Onsager's bound for 20 ions in an anisotropic harmonic trap

20 classical point ions move in three dimensions, each of charge q = 1. A pair at distance r has the energy qq′/r, and the trap gives each particle (x² + 2y² + 2z²)/2. Enclose the lowest energy E₀.

Bounds are rounded outwards (lower ones down, upper ones up), and the balanced spring constants down. Gaps come from the printed bounds.

Onsager's idea is to smear each charge over a ball of radius a. By Newton's theorem that can only lower the repulsions, and it adds the self-energy 3q²/(5a). The result is a charged fluid, whose energy is convex in its density, so it can't lie below the fluid's equilibrium.

The fluid. A uniform ellipsoid with charge Q = 20 cancels the trap if its semi-axes have the product 3Q/5 = 12 and its depolarizing factors are 1/5, 2/5 and 2/5. The semi-axes X, Y, Z = 3.3224, 1.9005, 1.9005 balance spring constants of 0.9999, 1.9999, 1.9999, just below the true ones, which keeps the bound valid. Its energy is 0.9Q² R_F(X², Y², Z²) = 360 × 0.4247606 ≈ 152.9138, with Carlson's elliptic integral.

Smearing also raises a particle's trap energy by (1/2)qa². The two costs are least at a³ = (3/5)q, when the ball has the fluid's density, and then total 0.9q²/a. So a = 0.8434, and with the unrounded a each particle costs 1.067068. Subtracting 21.3414 gives E₀ ≥ 131.572.

The best of 300 numerical descents gives 131.572 ≤ E₀ ≤ 132.103. Smearing adds 2.846 to each of its second moments Σqx², which the table compares with the fluid's.
axis | fluid's edge | farthest particle | fluid's moment | crystal's | smeared crystal's
x | 3.32 | 2.73 | 44.15 | 40.85 | 43.70
y | 1.90 | 1.22 | 14.45 | 11.81 | 14.66
z | 1.90 | 1.35 | 14.45 | 11.81 | 14.66

Overlapping balls account for 11.6% of the gap (uncertified, from unrounded values): 60 pairs within 1.69, the closest at 1.32. The rest is the smeared crystal's energy above the fluid's. Relative to the correlation energy, 20.81, by which the crystal undercuts the 152.9138 of the fluid, the gap is 2.6%. Other shapes, each at its best size, do no better:
smearing | lower bound | gap
hollow spheres | 130.50 | 7.7%
Gaussian clouds | 130.84 | 6.1%

By the virial theorem the trap holds a third of E₀, so in any ground state its energy is between 43.857 and 44.035.